Raising a lower bound a few Pauli strings at a time: 4 electrons in 3 orbitals of the molecule C=C1OC=C1C with its H7–C1–C2–O dihedral at 95°

The molecule C₅H₆O (SMILES C=C1OC=C1C, with its heavy atoms numbered from the left), turned about its C1–C2 bond so that the dihedral H7–C1–C2–O is 95° (from 180°). Bond lengths in Å: C1–C2 1.32; C1–H8 1.08. We keep 4 electrons in 3 localized RHF/6-31G orbitals, and freeze the other 40. Filled in the mean field: 1 = σ(C1–H8), 2 = π(C1–C2). Empty: 3 = σ*(C1–H8).

Let a_p and b_p remove an up and a down electron from orbital p, and E_pq = a_p†a_q + b_p†b_q. Then H = Σ h_pq E_pq + ½ Σ (pq|rs) (E_pq E_rs − δ_qr E_ps) is defined by these rounded integrals, with h_pq = h_qp and (pq|rs) = (qp|rs) = (rs|pq). Any others are set to zero. That can drop small repulsion integrals. With that and the rounding, this H is only a model of the active space. Energies are in millihartree.
h11 = −2115, h22 = −1544, h33 = −1220, h12 = 7, h13 = −151, h23 = −5
(11|11) = 666, (11|22) = 410, (11|33) = 633, (22|22) = 446, (22|33) = 404, (33|33) = 651
(12|12) = 30, (13|13) = 154, (23|23) = 18
(11|12) = 19, (11|13) = 3, (22|12) = −3, (22|13) = 83, (22|23) = 6, (33|12) = 20, (33|13) = −16, (33|23) = −2
(12|23) = 18, (13|23) = 15

Number the spin orbitals so that c_p = a_p and c_(p+3) = b_p. The Jordan–Wigner transformation gives each a qubit, with c_j = Z_1⋯Z_(j−1)(X_j + iY_j)/2, so that its occupation is (1 − Z_j)/2. Then H is the average of this sum and its image under the exchange of up and down, j ↔ j + 3:
−3092.25 + 831 Z1 + 531 Z2 − 56.5 Z3 + 27.5 Y1Y2 + 27.5 X1X2 − 3 Y2Y3 − 3 X2X3 + 190 Z1Z2 + 239.5 Z1Z3 + 166.5 Z1Z4 + 205 Z1Z5 + 316.5 Z1Z6 − 32.5 Y1Y3 − 32.5 X1X3 + 193 Z2Z3 + 111.5 Z2Z5 + 202 Z2Z6 + 162.75 Z3Z6 − 83.5 Y1Z2Y3 − 83.5 X1Z2X3 − 9.5 Y1Y2Z4 − 9.5 X1X2Z4 − 2.5 Y1Y2Z3 + 1.5 Y1Y2Z5 − 10 Y1Y2Z6 − 2.5 X1X2Z3 + 1.5 X1X2Z5 − 10 X1X2Z6 − 3 Y2Y3Z5 − 3 X2X3Z5 + Y2Y3Z6 + X2X3Z6 − 1.5 Y1Z2Y3Z4 − 1.5 X1Z2X3Z4 + 7.5 Y1Y2Y4Y5 + 15 Y1Y2X4X5 + 9 Y1Y2Y5Y6 + 9 Y1Y2X5X6 − 41.5 Y1Z2Y3Z5 + 8 Y1Z2Y3Z6 + 7.5 X1X2X4X5 + 9 X1X2Y5Y6 + 9 X1X2X5X6 − 41.5 X1Z2X3Z5 + 8 X1Z2X3Z6 + 4.5 Y2Y3Y5Y6 + 9 Y2Y3X5X6 + 4.5 X2X3X5X6 + 7.5 Y1Z2Y3Y5Y6 + 7.5 Y1Z2Y3X5X6 + 7.5 X1Z2X3Y5Y6 + 7.5 X1Z2X3X5X6 + 38.5 Y1Z2Y3Y4Z5Y6 + 77 Y1Z2Y3X4Z5X6 + 38.5 X1Z2X3X4Z5X6

E₀ is the lowest energy of this finite-basis H for N↑ = 2 up and N↓ = 2 down electrons. ⟨H⟩ is linear in the moments, the expectation values of Pauli strings. As H is real, we can take the state to be real. Then strings with an odd number of Y's have moment zero, and so do those that change N↑ by an odd number. We also average the state over the exchange, so that images have the same moment. Minimizing ⟨H⟩ over all values of the moments that meet a chosen set of necessary conditions is a semidefinite program, and gives a lower bound (the moment or sum-of-squares hierarchy, or bootstrap).

The conditions that we impose are:
- Box bounds: every moment is within ±1.
- The square O†O has ⟨O†O⟩ ≥ 0 for every real combination O of the operators in a chosen basis, so that their moment matrix ⟨A†B⟩ is positive semidefinite. The basis can hold 1 and any string that is quadratic in the fermions: a single Z, or X or Y on each of two qubits with Z's between them, times i if it has one Y. The matrix has two blocks: mixed, for those that change N↑ by one, and same-spin, for the others. A moment enters the program when it first appears in H or in a condition, so a larger basis can bring new unknowns. So we test a candidate on the known part of its matrix, leaving out the operators whose products with it are new moments.
- Sum rules: ⟨(2N↑ − 4)P⟩ = ⟨(2N↓ − 4)P⟩ = 0 for every operator P that the basis can hold, where 2N↑ = 3 − Z1 − Z2 − Z3 and 2N↓ = 3 − Z4 − Z5 − Z6.

This H is small enough to diagonalize, so we do that first. To make a trial state, we take the main kets of the exact lowest state, and optimize and round their amplitudes. This trial state, which we don't normalize, gives an upper bound. Its kets give the qubits in order, with Z = 1 on 0 and Z = −1 on 1.
ψ = 100|110110⟩ − 9|011011⟩ − |101101⟩ + |011101⟩ + |101011⟩
Its energy is U ≈ −4639.804, and its correlation energy, counted from its first ket, is 13.8. By the gap we mean U minus the lower bound, and by a gain or loss a rise or fall of the lower bound. We also use E₀ to judge our progress and decide when to stop.

We start with these operators in the basis:
Block same-spin: 1
The bound is then −5353.

At each step we look for single operators or small groups that would rule out the current minimizer, and shortlist them, mainly by cheap estimates that use ψ. We try each candidate by solving again, and keep the one that raises the bound most per operator. Those that we show or work through are picked afterwards: the winner, and a sample that favours large gains and violations. Choices are made before rounding, and ties or very near ties are broken arbitrarily. Gains, losses and computed bounds follow from the rounded gaps, so a very small gain or loss shows as zero. Moments, matrix entries, weights and other diagnostics are each rounded from unrounded values, so they can disagree in the last digits, or show as zero when small. Numbers are computed in floating point unless they are called proved. Proved bounds are rounded outwards, and the windows between them come from the printed numbers, as do percentages. By the minimizer we mean the optimal moments, taken near their analytic centre if they aren't unique.

The dual solution is a certificate: it writes ⟨H⟩ as the bound plus nonnegative terms, such as weighted squares. A term's slack is its value in ψ, so the slacks add up to the gap and show where the bound, or ψ, falls short. In a tight certificate, an operator's square can therefore have a large weight only if the operator nearly annihilates ψ. A certificate's split into squares isn't unique, so squares that we quote in different places can come from different splits.

Step 1. The gap is 713. We try 22 candidates, and show 8.
Terms with most slack, taking at most one from each block: 47(1 + ⟨Z3Z6⟩) has 94; 77(1 + ⟨Y1Z2Y3X4Z5X6⟩) has 63.
(a) The minimizer has ⟨Y1Y2X4X5⟩ = −1 (0.00 in ψ; coefficient 15 in ⟨H⟩, counting every term with this moment), ⟨Y1Y2⟩ = −1 (0.00 in ψ; coefficient 27.5 in ⟨H⟩), ⟨X1X2⟩ = −1 (0.00 in ψ; coefficient 27.5 in ⟨H⟩), ⟨Z3⟩ = 1, ⟨Y1Y2Z3⟩ = 1 and ⟨X1X2Z6⟩ = 1. For O = X1X2 + Y4Y5 − Z6 + 1,
⟨O†O⟩ = 4 + 2⟨Y1Y2X4X5⟩ − 2⟨X1X2Z6⟩ + 2⟨X1X2⟩ − 2⟨Y1Y2Z3⟩ + 2⟨Y1Y2⟩ − 2⟨Z3⟩ = 4.00 (diagonal) − 12.00 (cross terms) = −8.00, against 2.0 in ψ.
Adding X1X2, Y4Y5 and Z6 would constrain ⟨Y1Y2⟩, ⟨X1X2⟩, ⟨Y1Y2Z3⟩, ⟨Y1Y2X4X5⟩ and 2 more, whose box-bound terms have slack 16 + 16 + 16 + 15 + 9 = 72. They gain 80, though none of them helps alone.
(b) The minimizer has ⟨Z3Z6⟩ = −1 (1.00 in ψ). For O = Z3 + Z6 − 1,
⟨O†O⟩ = 3 + 2⟨Z3Z6⟩ − 4⟨Z3⟩ = 3.00 − 2.00 − 4.00 = −3.00, against 1.1 in ψ.
Adding Z3 and Z6 would constrain ⟨Z3Z6⟩ and ⟨Z3⟩, whose box-bound terms have slack 94 + 2 = 96. They gain 145, though neither helps alone.
Gains from other candidates: Y1Y2, Y4Y5 and Z6 → 80; Y1Y2, X4X5 and Z6 → 80; Y1Z2Y3 and X4Z5X6 → 83; Y1Z2Y3 and Z6 → 99; X1X2, Z3 and X4X5 → 80; iY3Z4Z5X6, X3Z4Z5X6 and iX3Z4Z5Y6 → 145.
We keep Z3 and Z6. To see why Z3 and the constant go together, note that Z3|110110⟩ = |110110⟩. So this ket of ψ is annihilated by Z3 − 1. Its square averages to 0.033 in ψ, against 1.0 for Z3 alone. The new certificate has Z3 in the square of Z3 + 0.84 Z6 − 1.84, with weight 58.

In tables, O combines the new operators, and perhaps some already in the basis, so that its square has a negative average at the minimizer.

Step 2. The gap is 568. We try 27 candidates, and show 9.
The off-diagonal moments that lower the minimizer's energy most, relative to ψ, are ⟨Y1Z2Y3⟩ = 1 (0.00 in ψ; coefficient −83.5 in ⟨H⟩), ⟨X1Z2X3⟩ = 1 (0.00 in ψ; coefficient −83.5 in ⟨H⟩) and ⟨Y1Z2Y3X4Z5X6⟩ = −1 (−0.18 in ψ; coefficient 77 in ⟨H⟩).
The minimizer has ⟨X1Z2X3⟩ = 1 (0.00 in ψ; coefficient −83.5 in ⟨H⟩) and ⟨Z3⟩ = 1. For O = Z6 − 0.7 iX4Z5Y6 − 0.7,
⟨O†O⟩ = 1.98 − 1.4⟨X1Z2X3⟩ − 1.4⟨Z3⟩ = 1.98 − 1.40 − 1.40 = −0.82, against 0.60 in ψ.
Adding iX4Z5Y6 would constrain ⟨X1Z2X3⟩, whose box-bound term has slack 17. It gains 88.
Other candidates:
add | O | ⟨O†O⟩ | in ψ | gain
Y1Y2 | Y1Y2 − Z3 + 1 | −3.0 | 1.0 | 78
iY1Z2X3 | Z3 + 0.7 iY1Z2X3 − 0.7 | −0.82 | 0.60 | 88
Y1Z2Y3 | Y1Z2Y3 + Z6 − 1 | −3.0 | 1.0 | 105
Y1Z2Y3, X4Z5X6 | Y1Z2Y3 + X4Z5X6 − 1 | −3.0 | 2.6 | 118
X1X2 | X1X2 − Z3 + 1 | −3.0 | 1.0 | 78
iX1Z2Y3 | Z3 − 0.7 iX1Z2Y3 − 0.7 | −0.82 | 0.60 | 88
X4Z5X6 | Z3 + X4Z5X6 − 1 | −3.0 | 1.0 | 105
X1Z2Z3X4, iX1Z2Z3Z4Y5, iY2Z3X4 | X1Z2Z3X4 + iX1Z2Z3Z4Y5 + iY2Z3X4 | −3.0 | 3.0 | 30
We keep Y1Z2Y3. The new certificate has Y1Z2Y3 in the square of Z6 + 0.19 Z3 + 0.11 Y1Z2Y3 − 1.19, with weight 218, and its cross terms with Y1Z2Y3 supply −59 of the coefficient −83.5 of ⟨Y1Z2Y3⟩ in ⟨H⟩.

Step 3. The gap is 463. We try 30 candidates, and show 7.
The minimizer has ⟨Y1Y2⟩ = −1 (0.00 in ψ; coefficient 27.5 in ⟨H⟩), ⟨Y1Y2Z6⟩ = 1 (0.00 in ψ; coefficient −10 in ⟨H⟩) and ⟨Z3⟩ = 1.00. For O = Z3 − Y4Y5 − 1,
⟨O†O⟩ = 3 − 2⟨Y1Y2Z6⟩ − 2⟨Z3⟩ + 2⟨Y1Y2⟩ = 3.00 − 2.00 − 2.00 − 2.00 = −3.00, against 1.0 in ψ.
Adding Y4Y5 would bring in the new moment ⟨Y1Z2Y3Y4Y5⟩, and constrain ⟨Y1Y2⟩, ⟨Y1Y2Z3⟩ and ⟨Y1Y2Z6⟩, whose box-bound terms have slack 16 + 16 + 7 = 39. It gains 75.
Other candidates:
add | O | ⟨O†O⟩ | in ψ | gain
Y1Y2 | Y1Y2 − Z3 + 1 | −3.0 | 1.0 | 77
X1X2 | X1X2 − Z3 + 1 | −3.0 | 1.0 | 75
iY2X3 | Z3 + 0.7 iY2X3 − 0.7 Z6 | −0.82 | 0.58 | 6
X4X5 | Z3 − X4X5 − 1 | −3.0 | 1.0 | 75
X4Z5X6 | Z3 + 0.7 X4Z5X6 − 0.7 | −0.91 | 0.60 | 13
X1Z2Z3X4, iX1Z2Z3Z4Y5, iY2Z3X4 | X1Z2Z3X4 + iX1Z2Z3Z4Y5 + iY2Z3X4 | −3.0 | 3.0 | 30
We keep Y1Y2.

Step 4. The gap is 386. We try 30 candidates, and show 7.
Terms with most slack: 77(1 + ⟨Y1Z2Y3X4Z5X6⟩) has 63; 40(1 − ⟨X1Z2X3Z5⟩) has 40.
Off the diagonal, the energy is lowered most by ⟨Y1Z2Y3X4Z5X6⟩ = −1 (−0.18 in ψ; coefficient 77 in ⟨H⟩), ⟨Y1Z2Y3Z5⟩ = 1 (0.00 in ψ; coefficient −41.5 in ⟨H⟩), ⟨X1Z2X3Z5⟩ = 1 (0.00 in ψ; coefficient −41.5 in ⟨H⟩) and ⟨Y1Z2Y3Y4Z5Y6⟩ = −1 (−0.18 in ψ; coefficient 38.5 in ⟨H⟩).
The minimizer has ⟨Y1Y2⟩ = −0.06 (0.00 in ψ; coefficient 27.5 in ⟨H⟩), ⟨Y1Y2Z3⟩ = 0.06 (0.00 in ψ; coefficient −2.5 in ⟨H⟩), ⟨Z1⟩ = −1 and ⟨Z3⟩ = 0.99. For O = Y1Y2 + 0.9 iX1Y2 − 0.9 Z3 + 0.9,
⟨O†O⟩ = 3.43 + 1.8⟨Z1⟩ − 1.8⟨Y1Y2Z3⟩ + 1.8⟨Y1Y2⟩ − 1.62⟨Z3⟩ = 3.43 − 1.80 − 0.11 − 0.11 − 1.60 = −0.19, against 0.059 in ψ.
Adding iX1Y2 would constrain ⟨Z1⟩, whose box-bound term has slack 1. It gains 3.
Other candidates:
add | O | ⟨O†O⟩ | in ψ | gain
Z4 | Z4 − 0.6 Y1Y2 + 0.6 Y1Z2Y3 + 0.6 Z3 | −1.6 | 0.88 | 48
Y4Z5Y6 | Y1Z2Y3 + Y4Z5Y6 + 0.9 Z3 − 1 | −0.39 | 1.7 | 4
X4X5 | X4X5 + 0.7 Y1Y2 − 0.7 Z3 | −0.88 | 2.0 | 3
Y5Y6 | Z3 + Y5Y6 − 1 | −3.0 | 1.0 | 12
X5X6 | Z3 + X5X6 − 1 | −3.0 | 1.0 | 12
iY1Z2Z3Z4X5, X2Z3X4, iX2Z3Y4 | iX2Z3Y4 + 0.7 iY1Z2Z3Z4X5 − 0.7 X2Z3X4 | −0.82 | 0.61 | 15
We keep Z4. Note that Z4|110110⟩ = −|110110⟩. So this ket of ψ is annihilated by Z4 + 1. Its square averages to 0.033 in ψ, against 1.0 for Z4 alone. The new certificate has Z4 in the square of Z4 + 0.3 Z6 + 0.09 Z3 + 0.61 + …, with weight 322.

Step 5. The gap is 338. We try 30 candidates, and show 9.
(a) The minimizer has ⟨Y1Y2X4X5⟩ = −1 (0.00 in ψ; coefficient 15 in ⟨H⟩) and ⟨Z1⟩ = −1. For O = iX2Z3Y4 + 0.7 iY1Z2Z3Z4X5 − 0.7 X2Z3X4,
⟨O†O⟩ = 1.98 + 1.4⟨Y1Y2X4X5⟩ + 1.4⟨Z1⟩ = 1.98 − 1.40 − 1.40 = −0.82, against 0.61 in ψ.
Adding iY1Z2Z3Z4X5, X2Z3X4 and iX2Z3Y4 would constrain ⟨Y1Y2X4X5⟩, whose box-bound term has slack 15. They gain 14.
(b) The minimizer has ⟨Z1X2X3⟩ = −1 (0.00 in ψ; coefficient 0 in ⟨H⟩), ⟨X1Z2X3Z6⟩ = −1 (0.00 in ψ; coefficient 8 in ⟨H⟩), ⟨Z1Z3⟩ = −0.99, ⟨Y1Y2Z6⟩ = −0.05 and ⟨Y1Z2Y3Z6⟩ = −0.04. For O = X1Z2X3 + 0.6 Y1Y2 − 0.6 Y1Z2Y3 + 0.6 Z6,
⟨O†O⟩ = 2.08 + 1.2⟨Z1X2X3⟩ + 1.2⟨Z1Z3⟩ + 1.2⟨X1Z2X3Z6⟩ + 0.72⟨Y1Y2Z6⟩ − 0.72⟨Y1Z2Y3Z6⟩ = 2.08 − 1.20 − 1.19 − 1.20 − 0.04 + 0.03 = −1.52, against 0.88 in ψ.
Adding X1Z2X3 would constrain ⟨X1Z2X3Z6⟩ and ⟨Z1X2X3⟩, whose box-bound terms have slack 10 + 1 = 11. It gains 47.
Gains from other candidates: iY1Z2X3 → 11; Y4Y5 and X4X5 → 17; iY4Z5X6 and Y4Z5Y6 → 41; Y4Z5Y6 and iX4Z5Y6 → 42; X4Z5X6 → 17; Y5Y6 → 12; X5X6 → 12.
We keep X1Z2X3. The new certificate has X1Z2X3 in the square of Z6 + 0.81 Z4 − 0.44 Z3 + 0.26 X1Z2X3 + …, with weight 95.

Step 6. The gap is 290.7. We try 29 candidates, and show 8.
add | O | ⟨O†O⟩ | in ψ | gain
iY1X2 | Y1Y2 − Z3 − Z4 + 0.9 iY1X2 | −0.34 | 0.011 | 5.2
X1X2 | Z6 − 0.7 X1X2 + 0.7 Z4 | −0.89 | 0.58 | 16.3
iX1Z2Y3 | Y1Z2Y3 + 0.9 iX1Z2Y3 + 0.9 Z6 + 0.7 Z4 | −0.38 | 0.080 | 15.2
Y4Z5Y6, iX4Z5Y6 | Y4Z5Y6 + 0.7 Y1Z2Y3 + 0.7 iX4Z5Y6 | −0.82 | 0.35 | 118.1
X4Z5X6, iX4Z5Y6 | X4Z5X6 + 0.7 Y1Z2Y3 + 0.7 iX4Z5Y6 | −0.78 | 0.35 | 107.5
Y5Y6 | Y5Y6 + 0.6 Y1Y2 + 0.6 X1Z2X3 + 0.5 Z3 | −1.4 | 1.9 | 10.6
X5X6 | X5X6 + 0.6 Y1Y2 + 0.6 X1Z2X3 + 0.5 Z3 | −1.4 | 1.9 | 10.6
iY1Z2Z3X4, X1Z2Z3X4, Y2Z3Z4Y5 | X1Z2Z3X4 − 0.7 iY1Z2Z3X4 − 0.7 Y2Z3Z4Y5 | −0.82 | 0.61 | 14.8
We keep Y4Z5Y6 and iX4Z5Y6. Note that Y4Z5Y6|110110⟩ = −iX4Z5Y6|110110⟩. So this ket of ψ is annihilated by Y4Z5Y6 + iX4Z5Y6. Its square averages to 0.033 in ψ, against 1.0 for Y4Z5Y6 alone. The new certificate has Y4Z5Y6 in the square of Y4Z5Y6 + 0.98 iX4Z5Y6 + 0.72 Z6 + 0.13 X1Z2X3 + …, with weight 302, and its cross terms with Y4Z5Y6 supply all of the coefficient 77 of ⟨Y1Z2Y3X4Z5X6⟩ in ⟨H⟩.

Step 7. The gap is 172.6. We try 26 candidates, and show 6.
Terms with most slack: 39(1 + ⟨X1Z2X3X4Z5X6⟩) has 32; 15(1 + ⟨Y1Y2X4X5⟩) has 15; 11(1 + ⟨X1X2Z5⟩) has 11.
Off the diagonal, the energy is lowered most by ⟨X1Z2X3X4Z5X6⟩ = −1 (−0.18 in ψ; coefficient 38.5 in ⟨H⟩), ⟨Y1Y2X4X5⟩ = −1 (0.00 in ψ; coefficient 15 in ⟨H⟩) and ⟨X1X2Z6⟩ = 1 (0.00 in ψ; coefficient −10 in ⟨H⟩).
add | O | ⟨O†O⟩ | in ψ | gain
X1X2 | Z6 − 0.7 X1X2 + 0.7 Z4 | −0.91 | 0.58 | 16.5
X1X2, Y5Y6, X5X6 | Y1Y2 + X1X2 + 0.6 Y5Y6 + 0.6 X5X6 | −3.3 | 1.5 | 63.0
Y4Y5 | Y1Y2 + Y4Y5 − 0.3 Z4 | −0.079 | 2.1 | 2.1
X4Z5X6 | X4Z5X6 + 0.7 X1Z2X3 + 0.7 iX4Z5Y6 | −0.79 | 0.35 | 30.2
Y5Y6 | Y5Y6 + 0.6 Y1Y2 + 0.6 X1Z2X3 + 0.6 Z3 | −1.5 | 2.1 | 9.1
iY1Z2Z3Z4X5, Y1Z2Z3Z4Y5, iX2Z3Y4 | iY1Z2Z3Z4X5 + 0.7 Y1Z2Z3Z4Y5 + 0.7 iX2Z3Y4 | −0.82 | 0.58 | 13.6
We keep X4Z5X6. Note that X4Z5X6|110110⟩ = −iX4Z5Y6|110110⟩. So this ket of ψ is annihilated by X4Z5X6 + iX4Z5Y6. Its square averages to 0.033 in ψ, against 1.0 for X4Z5X6 alone. The new certificate has X4Z5X6 in the square of iX4Z5Y6 + 0.59 Y4Z5Y6 + 0.53 Z6 + 0.44 X4Z5X6 + 0.36 X1Z2X3 + …, with weight 122, and its cross terms with X4Z5X6 supply all of the coefficient 38.5 of ⟨X1Z2X3X4Z5X6⟩ in ⟨H⟩.

Step 8. The gap is 142.4. We try 25 candidates, and show 7.
(a) The minimizer has ⟨Y1Y2Y4Y5⟩ = −1 (0.00 in ψ; coefficient 7.5 in ⟨H⟩), ⟨Y1Y2X4X5⟩ = −1 (0.00 in ψ; coefficient 15 in ⟨H⟩), ⟨Y1Y2X5X6⟩ = −1 (0.00 in ψ; coefficient 9 in ⟨H⟩), ⟨Z1Z2⟩ = 0.97 and ⟨X1X2X5X6⟩ = −1. For O = Y1Y2 + X1X2 + 0.8 Y4Y5 + 0.8 X5X6,
⟨O†O⟩ = 3.28 − 2⟨Z1Z2⟩ + 1.6⟨Y1Y2Y4Y5⟩ + 1.6⟨Y1Y2X5X6⟩ + 1.6⟨Y1Y2X4X5⟩ + 1.6⟨X1X2X5X6⟩ = 3.28 − 1.94 − 1.60 − 1.60 − 1.60 − 1.60 = −5.06, against 1.3 in ψ.
Adding X1X2, Y4Y5 and X5X6 would bring in the new moments ⟨Y1Z2Y3X4X5⟩ and ⟨X1Z2X3X4X5⟩, and constrain ⟨Y1Y2X4X5⟩, ⟨Y1Y2X5X6⟩, ⟨X1X2X5X6⟩, ⟨Y1Y2Y4Y5⟩ and 4 more, whose box-bound terms have slack 15 + 9 + 9 + 8 + 16 = 57. They gain 61.2, and separately they gain 18.0, 3.4 and 12.8.
(b) The minimizer has ⟨X1X2Z6⟩ = 1 (0.00 in ψ; coefficient −10 in ⟨H⟩), ⟨Z1Z3⟩ = −1 and ⟨X1X2Z4⟩ = 0.12. For O = Z6 − 0.7 X1X2 + 0.7 Z4,
⟨O†O⟩ = 1.98 − 1.4⟨X1X2Z6⟩ + 1.4⟨Z1Z3⟩ − 0.98⟨X1X2Z4⟩ = 1.98 − 1.40 − 1.40 − 0.12 = −0.94, against 0.58 in ψ.
Adding X1X2 would bring in the new moments ⟨Y1Z2Y3X4X5⟩ and ⟨X1Z2X3X4X5⟩, and constrain ⟨X1X2Z6⟩, whose box-bound term has slack 0. It gains 18.0.
Gains from other candidates: Y2Y3, Y4Y5 and X4X5 → 57.5; Y2Y3 and X5X6 → 37.8; X2X3 → 20.0; X5X6 → 12.8; iY1Z2Z3Z4X5, Y1Z2Z3Z4Y5 and iX2Z3Y4 → 14.1.
We keep X1X2, Y4Y5 and X5X6. Note that X1X2|110110⟩ = −Y1Y2|110110⟩. So this ket of ψ is annihilated by X1X2 + Y1Y2. Its square averages to 0.033 in ψ, against 1.0 for X1X2 alone. The new certificate has X1X2 in the square of X1X2 + 0.8 Y1Y2 − 0.26 Z3 + 0.28 + …, with weight 37.

Step 9. The gap is 81.2. We try 22 candidates, and show 9.
Terms with most slack: 9.0(1 + ⟨Y1Y2Y5Y6⟩) has 9; 9.0(1 + ⟨X1X2Y5Y6⟩) has 9.
(a) The minimizer has ⟨X1X2Y5Y6⟩ = −1 (0.00 in ψ; coefficient 9 in ⟨H⟩) and ⟨Z2⟩ = −1.00. For O = iY2Z3Z4X5 + 0.7 Y2Z3Z4Y5 + 0.7 iX3Y4,
⟨O†O⟩ = 1.98 + 1.4⟨Z2⟩ + 1.4⟨X1X2Y5Y6⟩ = 1.98 − 1.40 − 1.40 = −0.82, against 0.58 in ψ.
Adding iY2Z3Z4X5, Y2Z3Z4Y5 and iX3Y4 would constrain ⟨X1X2Y5Y6⟩, whose box-bound term has slack 9. They gain 8.4.
(b) The minimizer has ⟨Y2Y3Z6⟩ = −1 (0.00 in ψ; coefficient 1 in ⟨H⟩), ⟨X1Z2X3Y5Y6⟩ = −1 (−0.02 in ψ; coefficient 7.5 in ⟨H⟩) and ⟨Y2Y3X5X6⟩ = −1 (−0.02 in ψ; coefficient 9 in ⟨H⟩). For O = Y2Y3 + 0.6 X4Z5X6 + 0.6 X5X6 + 0.6 Z6,
⟨O†O⟩ = 2.08 + 1.2⟨X1Z2X3Y5Y6⟩ + 1.2⟨Y2Y3X5X6⟩ + 1.2⟨Y2Y3Z6⟩ = 2.08 − 1.20 − 1.20 − 1.20 = −1.52, against 2.0 in ψ.
Adding Y2Y3 would constrain ⟨Y1Y2Y5Y6⟩, ⟨Y2Y3X5X6⟩, ⟨Y1Z2Y3Y5Y6⟩, ⟨X1Z2X3Y5Y6⟩ and ⟨Y2Y3Z6⟩, whose box-bound terms have slack 9 + 9 + 7 + 7 + 1 = 33. It gains 28.3.
Gains from other candidates: Z1 and Z2 → 5.5; iX1Z2Y3 → 4.4; iY4X5 → 7.4; X4X5 → 15.1; Y5Y6 → 22.8; iX5Y6 → 5.1; Y2Z3Y4, iX2Z3Y4 and X3Z4X5 → 8.4.
We keep Y2Y3.

Step 10. The gap is 52.9. We try 23 candidates, and show 10.
Terms with most slack: the square of X1X2 + 0.7 Y2Y3 + 0.69 Y4Y5 + 0.69 Y1Z2Y3 + … with weight 11 has 14; 9.0(1 + ⟨X1X2Y5Y6⟩) has 9.
(a) The minimizer has ⟨X1X2X4X5⟩ = −1 (0.00 in ψ; coefficient 7.5 in ⟨H⟩), ⟨Y1Y2X4X5⟩ = −0.83 (0.00 in ψ; coefficient 15 in ⟨H⟩) and ⟨Z1Z2⟩ = 0.98. For O = X1X2 + X4X5 + 0.9 Y1Y2,
⟨O†O⟩ = 2.81 + 2⟨X1X2X4X5⟩ − 1.8⟨Z1Z2⟩ + 1.8⟨Y1Y2X4X5⟩ = 2.81 − 2.00 − 1.76 − 1.49 = −2.44, against 1.0 in ψ.
Adding X4X5 would constrain ⟨X1X2Y5Y6⟩ and ⟨X1X2X4X5⟩, whose box-bound terms have slack 9 + 8 = 17. It gains 26.4.
(b) The minimizer has ⟨X1X2Y5Y6⟩ = −1 (0.00 in ψ; coefficient 9 in ⟨H⟩) and ⟨Y1Y2Y5Y6⟩ = −0.53 (0.00 in ψ; coefficient 9 in ⟨H⟩). For O = X1X2 + 0.9 Y5Y6 + 0.8 Y1Y2,
⟨O†O⟩ = 2.45 + 1.8⟨X1X2Y5Y6⟩ − 1.6⟨Z1Z2⟩ + 1.44⟨Y1Y2Y5Y6⟩ = 2.45 − 1.80 − 1.57 − 0.76 = −1.68, against 0.88 in ψ.
Adding Y5Y6 would constrain ⟨X1X2Y5Y6⟩ and ⟨Y2Y3Y5Y6⟩, whose box-bound terms have slack 9 + 4 = 13. It gains 14.4.
Gains from other candidates: Z1 → 5.7; Z1 and Z2 → 5.7; iY2X3 → 8.1; iY2X3, X2X3 and Z5 → 19.7; X2X3 → 6.8; iX2Y3 → 8.4; iY4Z5X6 → 0.7; X1Z2Z3Z4X5, Y2Z3Z4Z5Y6 and iX2Z3Z4Z5Y6 → 8.3.
We keep X4X5. The new certificate has X4X5 in the square of Z4 + 0.88 Z6 + 0.58 Y4Z5Y6 − 0.45 X4X5 + …, with weight 47.

Step 11. The gap is 26.46. We try 23 candidates, and show 8.
Terms with most slack: the square of iX4Z5Y6 + 0.63 Y4Z5Y6 + 0.37 X4Z5X6 + 0.33 X5X6 + … with weight 65 has 11; 4.5(1 + ⟨Y2Y3Y5Y6⟩) has 4.4; 4.5(1 + ⟨X2X3X5X6⟩) has 4.4.
(a) The minimizer has ⟨Z1X5X6⟩ = −0.79 (0.00 in ψ; coefficient 0 in ⟨H⟩), ⟨Z1Z3⟩ = −1.00, ⟨Z2Z3⟩ = −0.98, ⟨Z1Y5Y6⟩ = 0.08, ⟨Y2Y3Z6⟩ = −0.16 and ⟨X2X3Z6⟩ = −0.13. For O = X2X3 + Z4 + 0.7 Z6 − 0.6 Y2Y3,
⟨O†O⟩ = 2.85 + 2⟨Z1X5X6⟩ + 1.4⟨X2X3Z6⟩ + 1.2⟨Z2Z3⟩ + 1.4⟨Z1Z3⟩ − 1.2⟨Z1Y5Y6⟩ − 0.84⟨Y2Y3Z6⟩ = 2.85 (diagonal) − 4.30 (cross terms) = −1.45, against 0.27 in ψ.
Adding X2X3 would constrain ⟨X2X3X5X6⟩, whose box-bound term has slack 4.4. It gains 6.18.
(b) The minimizer has ⟨Y2Y3X5X6⟩ = −0.82 (−0.02 in ψ; coefficient 9 in ⟨H⟩) and ⟨Z2⟩ = −1.00. For O = X5X6 − 0.8 iY5X6 + 0.6 Y2Y3,
⟨O†O⟩ = 2 + 1.6⟨Z2⟩ + 1.2⟨Y2Y3X5X6⟩ = 2.00 − 1.60 − 0.98 = −0.58, against 0.38 in ψ.
Adding iY5X6 gains 9.81.
Gains from other candidates: Z1 → 5.49; Z2 → 5.49; iY2X3 → 5.49; iY2X3, X2X3 and Z5 → 17.49; iX5Y6 → 9.44; Y2Z3Z4Z5Y6, X3Z4X5 and iX3Z4Y5 → 4.11.
We keep iY5X6.

Step 12. The gap is 16.65. We try 22 candidates, and show 6.
Terms with most slack: 4.5(1 + ⟨Y2Y3Y5Y6⟩) has 4.4; 4.5(1 + ⟨X2X3X5X6⟩) has 4.4.
Off the diagonal, the energy is lowered most by ⟨Y2Y3Y5Y6⟩ = −1 (−0.02 in ψ; coefficient 4.5 in ⟨H⟩), ⟨X2X3X5X6⟩ = −1 (−0.02 in ψ; coefficient 4.5 in ⟨H⟩), ⟨X2X3Z5⟩ = 1 (0.00 in ψ; coefficient −3 in ⟨H⟩) and ⟨Y1Z2Y3X4Z5X6⟩ = −0.200 (−0.179 in ψ; coefficient 77 in ⟨H⟩).
add | O | ⟨O†O⟩ | in ψ | gain
Z1, Z2 | Z1 − Z2 + X5X6 | −2.9 | 1.0 | 5.08
Z2 | X5X6 − 0.7 Z2 − 0.7 iY5X6 | −0.81 | 0.58 | 5.08
X2X3 | X2X3 − 0.6 Y2Y3 + 0.6 Z4 + 0.6 X5X6 | −1.5 | 0.89 | 8.42
X2X3, Z5, Y5Y6 | X2X3 + Z4 − Z5 + 0.01 Y5Y6 | −2.9 | 1.0 | 12.47
iX2Y3 | Y2Y3 + 0.9 iX2Y3 + 0.9 Y4Y5 + 0.9 X4X5 | −0.27 | 0.038 | 1.21
iY2Z3Z4X5, Y2Z3Z4Y5, iX3Z4Z5Y6 | iY2Z3Z4X5 + 0.7 Y2Z3Z4Y5 + 0.7 iX3Z4Z5Y6 | −0.81 | 0.55 | 3.95
We keep X2X3.

Step 13. The gap is 8.23. We try 24 candidates.
Off the diagonal, the energy is lowered most by ⟨Y2Y3Y5Y6⟩ = −1 (−0.02 in ψ; coefficient 4.5 in ⟨H⟩), ⟨Y1Z2Y3X4Z5X6⟩ = −0.195 (−0.179 in ψ; coefficient 77 in ⟨H⟩), ⟨Y1Z2Y3Z5⟩ = 0.030 (0.000 in ψ; coefficient −41.5 in ⟨H⟩) and ⟨X1Z2X3Z5⟩ = 0.027 (0.000 in ψ; coefficient −41.5 in ⟨H⟩).
As a check, we then solve for each operator not yet in block same-spin, with these gains: Z1 → 2.38; iY1X2 → 0.00; iY1Z2X3 → 0.64; iX1Y2 → 0.00; iX1Z2Y3 → 0.49; Z2 → 2.38; iY2X3 → 0.07; iX2Y3 → 0.30; iY4X5 → 0.02; iY4Z5X6 → 0.36; iX4Y5 → 0.00; Z5 → 0.00; Y5Y6 → 4.05; iX5Y6 → 0.07.
The best of these is also the best of our candidates. We keep Y5Y6. The new certificate has Y5Y6 in the square of iY5X6 − 0.71 X5X6 + 0.51 Z4 − 0.31 Y5Y6 + …, with weight 27.

Step 14. The gap is 4.18. We try 22 candidates, and show 8.
Terms with most slack: the square of Z6 − 0.75 iY5X6 + 0.7 Z4 − 0.79 + … with weight 37 has 1.4; 73(1 − ⟨Z1Z5⟩) has 1.2.
Off the diagonal, the energy is lowered most by ⟨Y1Z2Y3Z5⟩ = 0.034 (0.000 in ψ; coefficient −41.5 in ⟨H⟩), ⟨X1Z2X3Z5⟩ = 0.030 (0.000 in ψ; coefficient −41.5 in ⟨H⟩), ⟨Y1Z2Y3X4Z5X6⟩ = −0.194 (−0.179 in ψ; coefficient 77 in ⟨H⟩) and ⟨X1Z2X3X4Z5X6⟩ = −0.207 (−0.179 in ψ; coefficient 38.5 in ⟨H⟩).
add | O | ⟨O†O⟩ | in ψ | gain
Z1 | Z1 + Z3 + Z4 + Z6 | −0.074 | 0.0024 | 2.61
Z1, iX1Z2Y3, Z5 | Z1 − 0.9 Z5 + 0.6 Z3 + 0.5 Z4 − 0.002 iX1Z2Y3 | −0.079 | 0.027 | 2.61
iY1Z2X3 | iY1Z2X3 − X1Z2X3 − 0.8 Z4 − 0.74 Z6 − 0.2 X4Z5X6 | −0.027 | 0.0052 | 0.86
iX1Z2Y3 | Y1Z2Y3 + iX1Z2Y3 + 0.9 Z4 + 0.84 Z6 + 0.2 X4Z5X6 | −0.032 | 0.0053 | 0.61
Z2 | Z4 − 0.9 Z2 + 0.7 Z6 − 0.5 | −0.048 | 0.015 | 2.61
iX2Y3 | Y2Y3 + iX2Y3 + 0.6 Y5Y6 − 0.5 X5X6 | −0.032 | 0.017 | 0.34
iY2Z3Z4X5, Y2Z3Z4Y5, X2Z3Z4X5 | iY2Z3Z4X5 + 0.5 Y2Z3Z4Y5 − 0.5 X2Z3Z4X5 | −0.018 | 0.0006 | 1.80
Y2Z3Z4Y5, X2Z3Z4X5, iX2Z3Z4Y5 | iX2Z3Z4Y5 + 0.5 Y2Z3Z4Y5 − 0.5 X2Z3Z4X5 | −0.018 | 0.0006 | 1.80
We keep Z1.

With 18 operators added, the bound is −4641.370 and the gap is 1.566. We stop here to keep the program small.

Gains from completing one block: same-spin → 0.412; mixed → 1.504.
Putting every allowed operator into the basis would leave a gap of 0.062.

To see which of the first 13 choices still matter, we take each out of the final basis in turn:
operators | gain when added | loss if removed now
Z3, Z6 | 145 | 277.4
Y1Z2Y3 | 105 | 32.2
Y1Y2 | 77 | 17.04
Z4 | 48 | 1.98
X1Z2X3 | 47 | 33.3
Y4Z5Y6, iX4Z5Y6 | 118.1 | 139.1
X4Z5X6 | 30.2 | 32.1
X1X2, Y4Y5, X5X6 | 61.2 | 51.2
Y2Y3 | 28.3 | 5.14
X4X5 | 26.4 | 15.00
iY5X6 | 9.81 | 17.08
X2X3 | 8.42 | 4.61
Y5Y6 | 4.05 | 4.28

The sum-of-squares certificate for the conditions that we chose, rounded to rational numbers and verified in exact arithmetic, proves E₀ ≥ −4641.371. These are some of its main squares:
weight | operator | slack
400 | iX4Z5Y6 + 0.87 Y4Z5Y6 + 0.16 X1Z2X3 + 0.15 X4Z5X6 + … | 0.10
197 | iY5X6 − 0.96 X5X6 − 0.04 Y2Y3 − 0.04 Y1Y2 + … | 0.23
34 | Z1 + Z4 + 0.88 Z3 + 0.88 Z6 + … | 0.11
8.6 | X1Z2X3 + X4Z5X6 − Y1Z2Y3 − Y4Z5Y6 + … | 0.07
5.4 | Z3 + Z6 − 0.1 Y1Y2 − 1.96 + … | 0.68
3.1 | Y1Y2 + X1X2 + Y4Y5 + X4X5 + … | 0.33

With the trial state, we have proved −4641.371 ≤ E₀ ≤ −4639.803, a window of 1.568, or 11% of ψ's correlation energy. Our earlier diagonalization gave E₀ ≈ −4639.865, so the lower bound is off by 1.506 and the upper by 0.062.